One electron in BHe₂⁸⁺, with neighbouring nuclei 0.5 bohr apart

Nuclei of charges 5, 2 and 2 are fixed with the last two 0.5 bohr from the first, at 120°. In atomic units and in the continuum, an electron has h = −∇²/2 − Σ Zₖ/rₖ. Bound its lowest level E.

Final and intermediate bounds are rounded outwards (lower ones down, upper ones up), with their coefficients and those of P rounded in the safe direction and distances between nuclei down. Gaps come from the printed bounds.

1. The united atom. With kinetic shares 5/9, 2/9, 2/9, h is an average of atoms of charge 9, so E ≥ −9²/2 = −40.5.

2. One function on each nucleus. With K = (κ² − ∇²)/2, each 1/rₖ is K/κ on e^(−κrₖ) and at most K/(2κ) on its K-orthogonal complement (Coulomb Sturmians). In K's inner product their normalized overlap is S = (1 + κd)e^(−κd) at distance d. So h's nth level is at least −κ²/2 if Σ Zₖ + λₙ ≤ 2κ, where λₙ is the nth largest eigenvalue of SₖₗZₗ.
At κ = 7.06, S is at most 0.1328 (d = 0.5) and 0.0158 (d = 0.5√3), and λ₁ is at most the largest row sum with the weights 1, 0.22, 0.22:
nucleus 1: 5 + 0.88·0.1328 ≤ 5.117
nuclei 2 and 3: 2 + (5·0.1328 + 0.44·0.0158)/0.22 ≤ 5.050
As 9 + 5.117 ≤ 2·7.06, E ≥ −7.06²/2 ≥ −24.93.

3. Sharing between pairs of nuclei. Take a charge 2 from each end of 1–2, 1–3, and share the kinetic energy in proportion to charge. That makes h an average of diatomics h′ with charges 9/2 and 9/2, and of atoms of charge 9 with weight 1/9. Let R be a diatomic's length, and r₁ and r₂ the distances to its ends. Put ξ = (r₁ + r₂)/R, η = (r₂ − r₁)/R, x = η² and ψ = (ξ + c)^σ·e^(−pξ)P(x), with σ = 9R/(2p) − 1. Then h′ψ/ψ + 2p²/R² = (GP/P − f)/(2r₁r₂), where y = 1/(ξ + c),
f = σ[2pc + σ + 1 − 2(p(c² − 1) + cσ)y + (σ − 1)(c² − 1)y²] and GP = (1 − x)(p²P − 2P′ − 4xP″) + 4xP′.
By Barta's inequality, P > 0 and GP ≥ P·max f prove that h′ is at least −2p²/R². P comes from the power series, and a polynomial is nonnegative on [0, 1] if its coefficients' running sums are.
R = 0.5, p = 1.63: σ = 4.5/3.26 − 1 ≈ 0.38037, and c = 0.9 gives f ≤ 1.642 − 0.024y + 0.045y² ≤ 1.642 for 0 < y ≤ 1/1.9. P = 1 + 0.507x + 0.075x² has GP − 1.642P = 0.0009 − 0.0003457x + 0.2290692x² − 0.1992675x³, with running sums 0.0009, 0.0005543, 0.2296235, 0.030356. So h′ ≥ −2·1.63²/0.5² ≥ −21.26.
Hence E ≥ −(1/9)(81/2) − (8/9)·21.26 = −10529/450 ≥ −23.40.

4. A ball around each nucleus. For any vector field F, −∇² ≥ div F − F². Take F outward, of size Z(1 − x²) with x = r/a, in disjoint balls of radius a, and zero outside. In a ball that leaves the potential −W, with W ≤ Z²(1 − x²)²/2 + 2Zx/a + Σ Zₖ/(dₖ − ax), summed over the other nuclei at distances dₖ. That sum is convex, so it lies below its chord. The resulting quartic is convex for x ≥ 0.6, and below that x² − x⁴/2 ≥ 0.82x². Outside the balls the attraction is harmonic, so it peaks on a surface, where it's below W. Hence E ≥ −max W.
Nucleus 1, a = 0.3: the chord runs from 4/0.5 = 8 to 4/0.2 = 20, so
W ≤ 20.5 + 45.34x − 25x² + 25x⁴/2 ≤ max(20.5 + 0.6·45.34 − 0.36·20.5, 53.34) = 53.34.
Nuclei 2 and 3, a = 0.2: the chord runs from 5/0.5 + 2/0.866 ≤ 12.31 to 5/0.3 + 2/0.666 ≤ 19.67, so
W ≤ 14.31 + 27.36x − 4x² + 2x⁴ ≤ max(14.31 + 0.6·27.36 − 0.36·3.28, 39.67) = 39.67.
So E ≥ −53.34.

5. A trial state. Put e^(−s) at nucleus 1, with s = 5.1r. Its kinetic energy is (1/2)·5.1², and its potential is 5.1·v(s), with v = 1/s − (1/s + 1)e^(−2s).
Charge 5 at the centre: v = 1.
Charge 4 at distance 0.5: s = 2.55 and v ≥ 0.38366.
So E ≤ (1/2)·5.1² − 5.1·(5 + 4·0.38366) ≤ −20.32.

Result: −23.40 ≤ E ≤ −20.32. Relative to the trial state's total binding, 20.32, the gaps are 99.3% (united atom), 22.7% (Sturmians), 15.2% (pairs of nuclei) and 162.5% (balls). A Gaussian basis gives −20.55 (uncertified), 2.85 above the lower bound and 0.23 below the upper. The nuclei repel by 20/0.5 + 4/(0.5√3) ≥ 44.61, so the total is at least 21.21, above the −25/2 of separated nuclei.

Second case. Nuclei of charges 5, 2 and 2 are fixed with the last two 2 bohr from the first, at 120°.

1. The united atom. As in the last case.

2. A ball around each nucleus.
Nucleus 1, a = 1.2: the chord runs from 4/2 = 2 to 4/0.8 = 5, so
W ≤ 14.5 + 11.34x − 25x² + 25x⁴/2 ≤ max(14.5 + 11.34²/(4·20.5), 13.34) ≤ 16.07.
Nuclei 2 and 3, a = 0.8: the chord runs from 5/2 + 2/3.464 ≤ 3.078 to 5/1.2 + 2/2.664 ≤ 4.918, so
W ≤ 5.078 + 6.84x − 4x² + 2x⁴ ≤ max(5.078 + 0.6·6.84 − 0.36·3.28, 9.918) ≤ 9.92.
So E ≥ −16.07.

3. A trial state. Put e^(−s) at nucleus 1, with s = 5r. Its kinetic energy is (1/2)·5², and its potential is 5·v(s), with v = 1/s − (1/s + 1)e^(−2s).
Charge 5 at the centre: v = 1.
Charge 4 at distance 2: s = 10 and v ≥ 0.099999.
So E ≤ (1/2)·5² − 5·(5 + 4·0.099999) ≤ −14.49.

Result: −16.07 ≤ E ≤ −14.49. Relative to the trial state's total binding, 14.49, the gaps are 180% (united atom) and 10.9% (balls). The nuclei repel by 20/2 + 4/(2√3) ≥ 11.15, so the total is at least −4.92, above the −25/2 of separated nuclei.

Third case. Nuclei of charges 5, 2 and 2 are fixed with the last two 3 bohr from the first, at 120°.

1. The united atom. As in the last case.

2. A ball around each nucleus.
Nucleus 1, a = 1.8: the chord runs from 4/3 ≤ 1.334 to 4/1.2 ≤ 3.334, so
W ≤ 13.834 + 7.556x − 25x² + 25x⁴/2 ≤ max(13.834 + 7.556²/(4·20.5), 8.89) ≤ 14.54.
Nuclei 2 and 3, a = 1.2: the chord runs from 5/3 + 2/5.196 ≤ 2.052 to 5/1.8 + 2/3.996 ≤ 3.279, so
W ≤ 4.052 + 4.561x − 4x² + 2x⁴ ≤ max(4.052 + 0.6·4.561 − 0.36·3.28, 6.613) ≤ 6.62.
So E ≥ −14.54.

3. A trial state. Put e^(−s) at nucleus 1, with s = 5r. Its kinetic energy is (1/2)·5², and its potential is 5·v(s), with v = 1/s − (1/s + 1)e^(−2s).
Charge 5 at the centre: v = 1.
Charge 4 at distance 3: s = 15 and v ≥ 0.066666.
So E ≤ (1/2)·5² − 5·(5 + 4·0.066666) ≤ −13.83.

Result: −14.54 ≤ E ≤ −13.83. Relative to the trial state's total binding, 13.83, the gaps are 193% (united atom) and 5.1% (balls). The nuclei repel by 20/3 + 4/(3√3) ≥ 7.43, so the total is at least −7.11, above the −25/2 of separated nuclei.